Conditions for an energy difference from 2-RDM bounds: 6 electrons in 6 orbitals of ethynol with its C1–C2–O angle at 80°

Ethynol (C₂H₂O, SMILES C#CO, with its heavy atoms numbered from the left), with its C1–C2–O angle set to 80°. It lies in the xy plane. Bond lengths in Å: C1–C2 1.20; O–H5 0.96. We keep 6 electrons in 6 localized RHF/def2-SVP orbitals, and freeze the other 16. Filled in the mean field: 1 = σ(O–H5), 2 = πz(C1–C2), 3 = sp(C2). Empty: 4 = p(C1), 5 = πz*(C1–C2), 6 = σ*(O–H5).

H = Σ h_pq E_pq + ½ Σ (pq|rs)(E_pq E_rs − δ_qr E_ps), where E_pq = a_p†a_q + b_p†b_q, and a and b annihilate up and down electrons. Our bounds are for this finite model, defined by these rounded integrals, with h_pq = h_qp, (pq|rs) = (qp|rs) = (rs|pq) and all others zero. Repulsion integrals under 3 were replaced by their mean field. All energies are in millihartree.
h11 = −2964, h22 = −2193, h33 = −2340, h44 = −1920, h55 = −2038, h66 = −1713, h13 = −64, h14 = 13, h16 = −223, h25 = 198, h34 = −13, h36 = −1, h46 = −57
(11|11) = 839, (11|22) = 267, (11|33) = 298, (11|44) = 319, (11|55) = 309, (11|66) = 702, (22|22) = 511, (22|33) = 365, (22|44) = 487, (22|55) = 462, (22|66) = 237, (33|33) = 610, (33|44) = 326, (33|55) = 493, (33|66) = 269, (44|44) = 610, (44|55) = 419, (44|66) = 280, (55|55) = 537, (55|66) = 273, (66|66) = 684
(13|13) = 4, (14|14) = 23, (16|16) = 171, (23|23) = 15, (24|24) = 22, (25|25) = 111, (34|34) = 24, (35|35) = 59, (36|36) = 3, (45|45) = 12, (46|46) = 10
(11|13) = −27, (11|14) = −84, (11|16) = 102, (11|25) = −30, (11|34) = 10, (11|36) = 13, (11|46) = −35, (22|13) = 15, (22|14) = 34, (22|16) = 37, (22|25) = 46, (22|34) = 27, (22|36) = −5, (22|46) = −8, (33|13) = 6, (33|14) = 5, (33|16) = 24, (33|25) = −104, (33|34) = −51, (33|36) = −11, (33|46) = −5, (44|13) = 18, (44|14) = 43, (44|16) = 63, (44|25) = 86, (44|34) = 54, (44|46) = −18, (55|13) = 11, (55|14) = 17, (55|16) = 41, (55|25) = −57, (55|34) = −10, (55|36) = −7, (55|46) = −9, (66|13) = −25, (66|14) = −69, (66|16) = 16, (66|25) = −26, (66|34) = 7, (66|36) = 19, (66|46) = −21
(12|24) = 4, (13|14) = 7, (13|16) = 4, (13|25) = 3, (13|34) = 3, (14|16) = −14, (14|25) = 18, (14|34) = 8, (14|46) = 6, (16|34) = 5, (16|36) = −11, (16|46) = −33, (23|24) = 4, (23|35) = −25, (23|45) = 6, (24|35) = 7, (24|45) = 13, (25|34) = 33, (35|45) = −5

Let Δ be the energy of the lowest triplet with 6 electrons less that of the lowest singlet with 6, which is a spin gap within these orbitals. The difference of two lower bounds only estimates Δ. A rigorous window takes each lower bound against the other state's upper bound, so its width is the sum of the two gaps. Which conditions narrow it? The variational 2-RDM (two-electron reduced density matrix) lower bound, or bootstrap, is a semidefinite program. Its unknowns are the one- and two-body moments (expectation values), and it minimizes ⟨H⟩ under conditions that the true state meets. The moments that it finds, the minimizer, need not be those of any state. They can be taken real, and averaged over spin rotations and the changes of orbitals' signs that leave H unchanged. For an open shell, averaging over rotations makes the program smaller but the bound weaker. We start with the sum rules ⟨N⟩ = 6, ⟨E_pq N⟩ = 6⟨E_pq⟩ and ⟨S²⟩ = 0 for the singlet, or ⟨N⟩ = 6, ⟨E_pq N⟩ = 6⟨E_pq⟩ and ⟨S²⟩ = 2 for the triplet, and with ⟨O†O⟩ ≥ 0 for every O that removes two electrons (the P condition), adds two (Q) or moves one (G). At each step we try further conditions, going on to larger ones, up to a limit, if none gains much. We shortlist them by their results, and from that list keep for both states the cheapest that narrows the window at least two thirds as much as the best. Where a cost differs between the states we give the larger.

For orbital 1, say, α1 = a1†a1, β1 = b1†b1, α1′ = 1 − α1, n1 = E11, m1 = 2 − n1, q1 = n1 − 1, S1 is its spin, and z1, s1 and d1 project on zero, single and double occupation. Numbers are computed in floating point unless they are called proved. Proved bounds are rounded outwards. Unproved energies and gains can be off by 1 in their last digit, as we round them so that they add up. Working uses the printed numbers, an expectation value given without working uses the unrounded moments, and a 0 may be a small number rounded.

The upper bounds come from trial states. Their main configurations are given as the number of electrons in each orbital, with their weights rounded down.
With 6 electrons, the lowest singlet eigenvector is at −9392.206, with 222000 95.2%, 202020 1.3%, 211110 1.0%, 221100 0.69%, 022002 0.63%, 220020 0.46%.
With 6 electrons, the lowest triplet eigenvector is at −9191.536, with 212100 90.8%, 212001 5.6%, 221010 0.92%, 012102 0.63%, 210120 0.63%, 220110 0.29%.
They put Δ at 200.670.

Step 1. P, Q and G leave gaps of 4.335 and 74.890. So the difference of the two lower bounds has an error of −70.555, and the window on Δ has width 79.225.

We look at the singlet. We show a few of the moments, rounded, in units of 10⁻⁴. We mostly pick ones that differ a lot from the trial state's, or that a test below depends on.
moment | meaning | trial state | minimizer
d5 | πz*(C1–C2) doubly occupied | 180 | 211
n4 | electrons in p(C1) | 224 | 385
n5n6 | electrons in πz*(C1–C2) times electrons in σ*(O–H5) | 10 | 198
S2·S5 | spin correlation of πz(C1–C2) and πz*(C1–C2) | −88 | −116
S3·S4 | spin correlation of sp(C2) and p(C1) | −121 | −210
E52 | an electron from πz(C1–C2) to πz*(C1–C2) | −673 | −683
E52E43 | electrons from πz(C1–C2) to πz*(C1–C2) and from sp(C2) to p(C1) | −1893 | −2177
Against the trial state, the minimizer changes the terms of H that move no electrons by +8.78. Among the others, it saves most on moving an electron from πz(C1–C2) to πz*(C1–C2) (−2.85), then two electrons from πz(C1–C2) and sp(C2) to p(C1) and πz*(C1–C2) (−2.17), then two electrons from σ(O–H5) and πz(C1–C2) to p(C1) and πz*(C1–C2) (−1.65).
With K = n4 + n5 + n6 electrons excited, ⟨K(K − 1)⟩/⟨K⟩ would be 1 for double excitations alone. It is 0.93 in the trial state and 1.81 in the minimizer, whose excitations come in larger bunches.

To find the numbered tests, we scan thousands of simple inequalities at the minimizer, and pick a few that it breaks, favouring short ones with a large estimated gain.

(1) The spin of πz*(C1–C2) can't pair fully with πz(C1–C2) and p(C1) at once. They have spin j ≤ 1, and its product with a spin ½ is at least −(j + 1)/2. So S5·(S2 + S4) ≥ −s5.
⟨s5 + S2·S5 + S4·S5⟩ = 136 + (−116) + (−44) = −24, which is impossible. The trial state gives 10. Mixing in 24/34 ≈ 71% of the trial state would repair it, so alone it can close at most that much of the gap.

We look at the triplet. The unit is now 10⁻³.
moment | meaning | trial state | minimizer
m3 | holes in sp(C2) | 33 | 366
q2 | excess electrons in πz(C1–C2) | 8 | 640
s2 | πz(C1–C2) singly occupied | 983 | 311
S3·S5 | spin correlation of sp(C2) and πz*(C1–C2) | 3 | 83
E52² | a pair from πz(C1–C2) to πz*(C1–C2) | 0 | −252
Against the trial state, the minimizer changes the terms of H that move no electrons by −61.20. Among the others, it saves most on moving a pair from πz(C1–C2) to πz*(C1–C2) (−27.97), then an electron from πz(C1–C2) to πz*(C1–C2) (−8.98), then a pair from σ(O–H5) to σ*(O–H5) (−8.61).

(2) An orbital that is empty or doubly occupied acts as a spin ½ (Anderson's pseudospin), which adding a pair flips. W = ¼[(n2 − 1)(n3 − 1) + (E23² + E32²)] is a product of the pseudospins of πz(C1–C2) and sp(C2). It is ¼ or −¾ if neither is singly occupied, and otherwise 0. So W ≤ ¼(1 − s3).
⟨¼(1 − s3) − W⟩ = ⟨¼ − ¼ q2 − ¼ m3 + ½ z3 + ¼ q2m3 − ½ E23²⟩ = 250 − ¼(640) − ¼(366) + ½(6) + ¼(4) − ½(24) = −9.5, which is impossible. The trial state gives 246.

(3) The spin of sp(C2) can couple to πz*(C1–C2) only while that holds one electron, and S3·S5 is −¾ in a singlet and ¼ in a triplet. So S3·S5 ≤ ¼ s5.
⟨¼ s5 − S3·S5⟩ = ¼(294) − 83 = −9.5, which is impossible. The trial state gives 1.5.

Erdahl's T1 condition is ⟨O†O + OO†⟩ ≥ 0 for any sum O of products of three annihilators. The three-body terms cancel. T2 is like T1, but for products of a creator followed by two annihilators. Three sets in braces give the orbitals for each of O's three factors. Doublet or quartet limits O to that spin. We can ask that a few orbitals have a positive reduced density matrix, with only the electron numbers and spins that the other orbitals can complete. Its higher moments are new unknowns, shared with any other condition on those orbitals.
A condition's cost is its number of Lagrange multipliers: one for an equation or inequality, and r(r + 1)/2 for each spin block with r rows, which makes 2034 for P, Q and G. Its gain is the rise in the bound when we add it and solve again.
To search for good orbitals for a type of condition, we estimate the gains of many choices for one state, solve with up to three of the most promising, and list the best for that state. Other candidates may just take the orbitals of a numbered test. In all we solve with 17 conditions, and list 10.
condition | cost | singlet's gain | triplet's gain | error | width
(1) alone | 1 | 0.150 | 0.000 | −70.705 | 79.075
density matrix of {3,5} | 15 | 0.079 | 1.223 | −69.411 | 77.923
density matrix of {2,3} | 15 | 0.106 | 1.094 | −69.567 | 78.025
(2) for every choice of orbitals | 30 | 0.096 | 0.960 | −69.691 | 78.169
(3) for every choice of orbitals | 30 | 0.113 | 3.177 | −67.491 | 75.935
quartet T2 on {1,3,4,6}†{1,6}{4,6} | 78 | 0.298 | 0.027 | −70.826 | 78.900
density matrix of {2,3,5} | 105 | 1.633 | 5.481 | −66.707 | 72.111
density matrix of {1,2,3} | 105 | 0.145 | 57.467 | −13.233 | 21.613
T1 on {2,5}{3,5}{1,2,3} | 130 | 1.037 | 4.518 | −67.074 | 73.670
doublet T1 on {2,5}{1,3,5}{2,3,6} | 351 | 1.095 | 5.982 | −65.668 | 72.148
We keep the density matrix of {1,2,3}, and the gaps become 4.190 and 17.423.

Step 2. The triplet has the larger gap.
moment | meaning | trial state | minimizer
m3 | holes in sp(C2) | 33 | 333
s2 | πz(C1–C2) singly occupied | 983 | 683
m3n5 | holes in sp(C2) times electrons in πz*(C1–C2) | 45 | 179
q2m3 | excess electrons in πz(C1–C2) times holes in sp(C2) | 14 | 222
E52 | an electron from πz(C1–C2) to πz*(C1–C2) | −52 | −177

The negative eigenvalues of the whole T1 matrix, over spin orbitals, add up to −239 in those units, with most weight on products of the orbitals 235 (28%), 146 (15%), 245 (14%) and 156 (8%). Those of T2 add up to −491, led by 5†35 (11%), 2†16 (9%), 5†45 (8%) and 5†25 (5%).

(4) This tests the spins and occupations of πz(C1–C2), sp(C2) and πz*(C1–C2) with the T1 operators u = a2b3a5, v = a2a3b5 and w = a2b2a4, writing (u,v) for ⟨u†v + vu†⟩.
(u,u) = ⟨α2β3α5 + α2′β3′α5′⟩ = ⟨¼ m3 + ¼ n5 − ¼ q2m3 + ¼ q2n5 − ¼ m3n5 − ⅓ S2·S3 + ⅓ S2·S5 − ⅓ S3·S5⟩ = ¼(333) + ¼(161) − ¼(222) + ¼(−42) − ¼(179) − ⅓(0) + ⅓(−34) − ⅓(30) ≈ −8.6, which is already impossible
(v,v) = ⟨α2α3β5 + α2′α3′β5′⟩ = ⟨¼ m3 + ¼ n5 − ¼ q2m3 + ¼ q2n5 − ¼ m3n5 + ⅓ S2·S3 − ⅓ S2·S5 − ⅓ S3·S5⟩ = ¼(333) + ¼(161) − ¼(222) + ¼(−42) − ¼(179) + ⅓(0) − ⅓(−34) − ⅓(30) ≈ 14.1
(w,w) = ⟨α2β2α4 + α2′β2′α4′⟩ = ⟨½ − ½ s2 + ½ q2q4⟩ = 500 − ½(683) + ½(−95) = 111
(u,v) = ⟨−a3†b5†b3a5⟩ = ⟨⅔ S3·S5⟩ = ⅔(30) = 20
(u,w) = ⟨a5†b3†b2a4⟩ = ⟨⅓ E32E54 + ⅙ E52E34⟩ = ⅓(−63) + ⅙(34) ≈ −15.3
(v,w) = ⟨−a3†b5†b2a4⟩ = ⟨−⅙ E32E54 − ⅓ E52E34⟩ = −⅙(−63) − ⅓(34) ≈ −0.8
For O = 5u − 3v + w, (O,O) = 25(−8.6) + 9(14.1) + 111 − 30(20) + 10(−15.3) − 6(−0.8) ≈ −725, which is impossible. The trial state gives 27.4.

(5) X = q2 + n5 − m3, the electrons in πz(C1–C2), sp(C2) and πz*(C1–C2) less 3, takes integer values, so X² ≥ X.
⟨X⟩ = ⟨q2 + n5 − m3⟩ = 255 + 161 − 333 = 83
⟨X²⟩ = ⟨1 + m3 + n5 − s2 + 2 z3 + 2 d5 − 2 q2m3 + 2 q2n5 − 2 m3n5⟩ = 1000 + 333 + 161 − 683 + 2(25) + 2(43) − 2(222) + 2(−42) − 2(179) = 61
⟨½X(X − 1)⟩ = ½(61) − ½(83) = −11, which is impossible. The trial state gives 3. So alone it can close at most 11/14 ≈ 79% of the gap.

We solve with 14 conditions, and list 8.
condition | cost | singlet's gain | triplet's gain | error | width
(5) alone | 1 | 0.000 | 0.854 | −12.379 | 20.759
(4) alone | 1 | 0.312 | 2.492 | −11.053 | 18.809
(5) for every choice of orbitals | 20 | 0.000 | 0.854 | −12.379 | 20.759
T1 on {2}{2,3}{4,5} | 24 | 0.600 | 3.229 | −10.604 | 17.784
T1 on {2,5}{2,5}{3,4} | 39 | 1.141 | 4.174 | −10.200 | 16.298
density matrix of {2,3,5} | 105 | 1.587 | 8.069 | −6.751 | 11.957
doublet T1 on {2,5}{2,3,5}{2,4,5} | 105 | 1.145 | 4.201 | −10.177 | 16.267
density matrices of {2,3,5}, {3,4,5} and {3,4,6} | 315 | 1.717 | 8.557 | −6.393 | 11.339
We keep the density matrix of {2,3,5}, and the gaps become 2.603 and 9.354.

Step 3. The triplet has the larger gap. The unit is now 10⁻⁴.
moment | meaning | trial state | minimizer
m3 | holes in sp(C2) | 329 | 1883
s2 | πz(C1–C2) singly occupied | 9832 | 8492
q4n6 | excess electrons in p(C1) times electrons in σ*(O–H5) | −591 | −795
S1·S5 | spin correlation of σ(O–H5) and πz*(C1–C2) | 0 | 26
E52 | an electron from πz(C1–C2) to πz*(C1–C2) | −522 | −1225

(6) This tests the amplitude for moving an electron from σ(O–H5) to sp(C2) with the T1 operators u = a1b4a6, v = b1a4a6 and w = a3b4a6.
(u,u) = ⟨α1β4α6 + α1′β4′α6′⟩ = ⟨¼ m1 + ¼ n6 − ¼ m1q4 − ¼ m1n6 + ¼ q4n6 − ⅓ S1·S4 + ⅓ S1·S6 − ⅓ S4·S6⟩ = 12
(v,v) = ⟨β1α4α6 + β1′α4′α6′⟩ = ⟨¼ m1 + ¼ n6 − ¼ m1q4 − ¼ m1n6 + ¼ q4n6 − ⅓ S1·S4 − ⅓ S1·S6 + ⅓ S4·S6⟩ = 20
(w,w) = ⟨α3β4α6 + α3′β4′α6′⟩ = ⟨¼ m3 + ¼ n6 − ¼ m3q4 − ¼ m3n6 + ¼ q4n6 − ⅓ S3·S4 + ⅓ S3·S6 − ⅓ S4·S6⟩ = 398
(u,v) = ⟨−a1†b4†b1a4⟩ = ⟨⅔ S1·S4⟩ = −18
(u,w) = ⟨−a3†a1 + a3†a1β4 + a3†a1α6⟩ = ⟨−⅙ E31 + ⅓ E31q4 + ⅙ E31n6 + ⅙ E41E34 − ⅙ E61E36⟩ = −42
(v,w) = ⟨−a3†b4†b1a4⟩ = ⟨−⅙ E31 − ⅙ E31q4 − ⅓ E41E34⟩ = −34
For O = 6u + 5v + w, (O,O) = 36(12) + 25(20) + 398 + 60(−18) + 12(−42) + 10(−34) = −594, which is impossible. The trial state gives 249.

(7) The spin of πz*(C1–C2) can couple to σ(O–H5) only while that holds one electron. So S1·S5 ≤ ¼ s1.
⟨¼ s1 − S1·S5⟩ = ¼(54) − 26 = −12.5, which is impossible. The trial state gives 8.1.

T2′ extends T2 by letting each of its two squares add its own single annihilators, on any of the same orbitals, to O. Braces limit O to some orbitals.
We solve with 23 conditions, and list 10. From a long list like this one we also drop some at random, but never the best of all for that state.
condition | cost | singlet's gain | triplet's gain | error | width
T1 on {4}{6}{1,3} | 13 | 0.118 | 0.288 | −6.581 | 11.551
density matrix of {1,5} | 15 | 0.005 | 0.055 | −6.701 | 11.897
(7) for every choice of orbitals | 30 | 0.006 | 0.055 | −6.702 | 11.896
density matrix of {1,4,6} | 105 | 0.784 | 0.631 | −6.904 | 10.542
T1 on {1,3,4,6} | 220 | 0.636 | 1.487 | −5.900 | 9.834
T1 on {1,6}{4,6}{1,2,3,5,6} | 433 | 0.886 | 1.570 | −6.067 | 9.501
density matrix of {2,3,4,5} | 860 | 0.554 | 3.936 | −3.369 | 7.467
T1 on {1,3,4,5,6} | 875 | 0.953 | 1.773 | −5.931 | 9.231
T2′ on {2,5}†{1,4,6}{3,4,6} | 898 | 0.482 | 0.807 | −6.426 | 10.668
T2 on {1,2,3,4,5,6}†{1,6}{4,6} | 1074 | 0.838 | 0.928 | −6.661 | 10.191
We keep the density matrix of {2,3,4,5}, and the gaps become 2.049 and 5.418.

For comparison, P, Q and G would leave 1.088 and 63.661 with all of T1 at a cost of 2695, or 0.046 and 62.775 with all of T2′ at a cost of 30201.

For the member of the multiplet with Sz = S, which S₊ annihilates, instead of the average over rotations, P, Q and G alone would cost 5772 and leave an energy gap of 1.247 for the triplet.

For the conditions that we kept, the Lagrange multipliers write H as a constant plus terms with nonnegative expectation values (a sum-of-squares certificate, too long to print). Rounding them and the trial states, checking in exact arithmetic and rounding the result outwards proves −9394.255 ≤ E(singlet) ≤ −9392.205 and −9196.954 ≤ E(triplet) ≤ −9191.535.
So 195.251 ≤ Δ ≤ 202.720.